Bounds on the lowest ²Σu⁺ and ⁴Σu⁺ levels of C₂⁹⁺ at R = 1.25 bohr

Three electrons move in the continuum around fixed nuclei: C(1) and C(2) are a distance R apart, where R = 1.25. In atomic units Ĥ = h₁ + h₂ + h₃ + 1/r₁₂ + 1/r₁₃ + 1/r₂₃, with h = −∇²/2 − 6/r_C(1) − 6/r_C(2). Energies omit the nuclear repulsion, 36/1.25 = 28.8. The point group is D∞h, of whose rotations about the z axis only multiples of 45° are used to sort the states. In each of the sectors ²Σu⁺ (transforming like z) and ⁴Σu⁺, the levels are E₀ ≤ E₁ ≤ …, with each multiplet counted once. Enclose E₀.

Bounds are rounded outwards (lower ones and ρ down, upper ones up). Percentage gaps come from the printed numbers.

The simplest bound unites the centres. With the hydrogen-like g_A = −∇²/2 − 12/r_A, h = (1/2)g_C(1) + (1/2)g_C(2), so dropping the repulsion and filling each g's shells gives at least −162 for doublets (1s² 2s) and −108 for quartets (1s 2s 2p). The states of h below −3.79 are counted by the eigenvalues above 1 of its Birman–Schwinger kernel. Expanding that in 1300 Sturmians, with a bound on the rest, shows that eigenvalue number 26 is at most 0.98, so there are only 25: 5×σg + 4×σu + 3×πu + 2×πg + δg + δu + φu. Gaussian orbitals |i⟩ approximate those, and 2×σu + πu + 2×σg + πg more allow for correlation. Bounds on their residuals prove h ≥ Σ eᵢ|i⟩⟨i| − 3.79(1 − P), where P projects on all 33. These are the main ones used below, with their radius about the centre of charge and their e:

orbital | √⟨r²⟩ | e
1σg | 0.671 | −22.953
1σu | 0.681 | −22.734
2σg | 0.656 | −10.945
1πu | 0.884 | −9.638
3σg | 1.2 | −8.182
1πg | 1.0 | −7.980
2σu | 1.3 | −7.775
1δg | 1.3 | −5.919
4σg | 1.5 | −5.512
5σg | 2.2 | −4.490

Without repulsion a configuration has its bare energy, the sum of its e. Bazley's projection restores part of the repulsion: by Cauchy–Schwarz, 1/r₁₂ is at least the operator that is (Q r₁₂ Q)⁻¹ on a set Q of orbital pairs and 0 elsewhere. One use of it is to split Ĥ into pairs, as half the sum of hᵢ + hⱼ + 2/rᵢⱼ. Each term is then above −44.058 (³Σu⁺) as a triplet and −44.070 (¹Σg⁺) as a singlet. That gives (3/4)(−44.058 − 44.070) ≥ −66.096 for doublets, which have on average 3/2 pairs of each kind, and (3/2)(−44.058) ≥ −66.087 for quartets, whose three pairs are all triplets. With the three projected repulsions kept together, a state with an electron outside P is only known to lie above the other two electrons' bound plus that electron's −3.79. That is a ceiling on the bounds, at −44.893 − 3.79 = −48.683 for doublets and −44.871 − 3.79 = −48.661 for quartets. With all pairs in Q, the sectors with the lowest bounds are:

sector | lowest configuration | bare | configurations | E₀ ≥
²Σu⁺ | (1σg)² 1σu | −22.953 − 22.953 − 22.734 = −68.640 | 778 | −63.815
²Σg⁺ | 1σg (1σu)² | −22.953 − 22.734 − 22.734 = −68.421 | 780 | −63.552
²Πu | (1σg)² 1πu | −22.953 − 22.953 − 9.638 = −55.544 | 1041 | −52.317
²Πg | 1σg 1σu 1πu | −22.953 − 22.734 − 9.638 = −55.325 | 1035 | −52.230
²Δg | (1σg)² 1δg | −22.953 − 22.953 − 5.919 = −51.825 | 720 | −49.332
⁴Σu⁺ | 1σg 1σu 2σg | −22.953 − 22.734 − 10.945 = −56.632 | 319 | −53.286
⁴Πg | 1σg 1σu 1πu | −22.953 − 22.734 − 9.638 = −55.325 | 486 | −52.323
⁴Σg⁺ | 1σg 1σu 2σu | −22.953 − 22.734 − 7.775 = −53.462 | 309 | −50.838
⁴Πu | 1σg 1σu 1πg | −22.953 − 22.734 − 7.980 = −53.667 | 473 | −50.770
⁴Δu | 1σg 1σu 1δg | −22.953 − 22.734 − 5.919 = −51.606 | 326 | −49.311

The next bare energies in ²Σu⁺ are 1σg 1σu 2σg at −56.632, 1σg 1σu 3σg at −53.869 and (1σg)² 2σu at −53.681. The next bare energies in ⁴Σu⁺ are 1σg 1σu 3σg at −53.869, 1σg 1σu 4σg at −51.199 and 1σg 1σu 5σg at −50.177. With Q limited to pairs of the lowest orbitals (21 s in all), the ceiling and the first two levels' bounds are:

orbitals | ²Σu⁺ ceiling | E₀ ≥ | E₁ ≥ | ⁴Σu⁺ ceiling | E₀ ≥ | E₁ ≥
2 | −48.711 | −64.323 | −55.845 | −48.689 | −55.845 | −53.082
3 | −48.705 | −64.272 | −53.450 | −48.679 | −53.576 | −53.072
5 | −48.704 | −64.269 | −53.444 | −48.679 | −53.576 | −53.072
8 | −48.698 | −64.231 | −53.432 | −48.674 | −53.563 | −51.528
12 | −48.696 | −64.182 | −53.299 | −48.672 | −53.459 | −51.344
18 | −48.694 | −64.160 | −53.267 | −48.670 | −53.434 | −51.307
25 | −48.694 | −64.150 | −53.264 | −48.669 | −53.430 | −51.294
29 | −48.688 | −64.018 | −53.075 | −48.666 | −53.324 | −51.277
33 | −48.683 | −63.815 | −53.026 | −48.661 | −53.286 | −51.209

For a normalized ψ of K symmetrized correlated Gaussians, λ = ⟨Ĥ⟩ is an upper bound and r = (Ĥ − λ)ψ is the residual. If λ < ρ ≤ E₁, then (Ĥ − E₀)(Ĥ − ρ) ≥ 0, which gives Temple's E₀ ≥ λ − ‖r‖²/(ρ − λ). Even with half its kinetic energy, h is certified to stay above −48. So with T the electrons' kinetic energy and any s > 0, Ĥ + c ≥ (T + s)/2 for c = 144 + s/2. Dividing the product by Ĥ + c discounts the residual's short wavelengths, and gives the weighted bound E₀ ≥ λ − μ(ρ + c)/(ρ − λ) for a certified μ ≥ 2⟨r|(T + s)⁻¹|r⟩. Both norms are rounded up far enough to cover the rounding of λ.

²Σu⁺ has ρ = −53.03, s = 50 and c = 169:

K | λ | ‖r‖² | μ | Temple's bound | weighted bound | seconds
4 | −62.440 | 800 | 1.57 | −147.5 | −81.789 | 0.2
8 | −63.164 | 577 | 0.462 | −120.2 | −68.451 | 0.6
16 | −63.353 | 311 | 0.0995 | −93.5 | −64.471 | 1.6
32 | −63.393 | 140 | 0.0190 | −77.0 | −63.606 | 4.4
64 | −63.4011 | 72.3 | 0.00296 | −70.38 | −63.4342 | 17
128 | −63.40223 | 31.3 | 0.000429 | −66.42 | −63.40703 | 59
256 | −63.402396 | 16.8 | 6.38×10⁻⁵ | −65.03 | −63.403110 | 210

In the last row ρ − λ = 10.372396, so the weighted bound subtracts 6.38×10⁻⁵·115.97/10.372396 ≤ 0.000714.

⁴Σu⁺ has ρ = −51.21, s = 50 and c = 169:

K | λ | ‖r‖² | μ | Temple's bound | weighted bound | seconds
4 | −52.591 | 518 | 0.739 | −427.7 | −115.623 | 0.3
8 | −52.981 | 360 | 0.274 | −256.3 | −71.205 | 0.6
16 | −53.133 | 258 | 0.107 | −187.3 | −59.688 | 1.6
32 | −53.185 | 119 | 0.0249 | −113.5 | −54.671 | 4.4
64 | −53.196 | 56.6 | 0.00428 | −81.7 | −53.450 | 15
128 | −53.1982 | 27.5 | 0.000716 | −67.1 | −53.2407 | 53
256 | −53.19854 | 19.5 | 0.000158 | −63.01 | −53.20790 | 230

In the last row ρ − λ = 1.98854, so the weighted bound subtracts 0.000158·117.79/1.98854 ≤ 0.00936.

Here are the lower bounds together. In brackets is each one's gap to the best upper bound, relative to the ionization energy (the ion's ground energy, from a separate trial function, less this level's upper bound: −44.856 + 63.402 = 18.546 for ²Σu⁺) and the mean electron repulsion (3.330 for ⁴Σu⁺).

method | ²Σu⁺ | ⁴Σu⁺
united centres | −162 (532%) | −108 (1646%)
bare | −68.640 (28%) | −56.632 (103%)
pairs | −66.096 (15%) | −66.087 (387%)
Bazley, 33 orbitals | −63.815 (2.2%) | −53.286 (2.6%)
Temple | −65.03 (8.8%) | −63.01 (295%)
weighted | −63.403110 (0.0038%) | −53.20790 (0.28%)
E₀ ∈ | [−63.403110, −63.402396] | [−53.20790, −53.19854]

⁴Σu⁺ − ²Σu⁺ is in [10.194496, 10.204570], and the first row whose bound on ⁴Σu⁺ proves that order is "bare". Adding 28.8 for the centres puts ²Σu⁺ above −34.604, at least 15.743 above separated ground-state C⁴⁺ + C⁵⁺ (at most −(6 − 5/16)² − 18 ≤ −50.347, by a screened 1s² trial function). With only ²Σg⁺ ≥ −63.552 from Bazley's projection, this does not prove ²Σu⁺ to be the lowest doublet. The lowest quartet is ⁴Σu⁺, as the same methods give ⁴Πg ≥ −52.323, ⁴Σg⁺ ≥ −50.838, ⁴Πu ≥ −50.770 and at least −49.311 in every other sector. The last trial functions have these means, which are not bounds (Σ runs over the electrons or their pairs, and equivalent centres are averaged):

state | kinetic energy | r₁₂ | Σ1/rᵢⱼ | Σ1/r_C(1)
²Σu⁺ | 49.636 | 0.981 | 5.029 | 9.839
⁴Σu⁺ | 43.005 | 1.05 | 3.330 | 8.294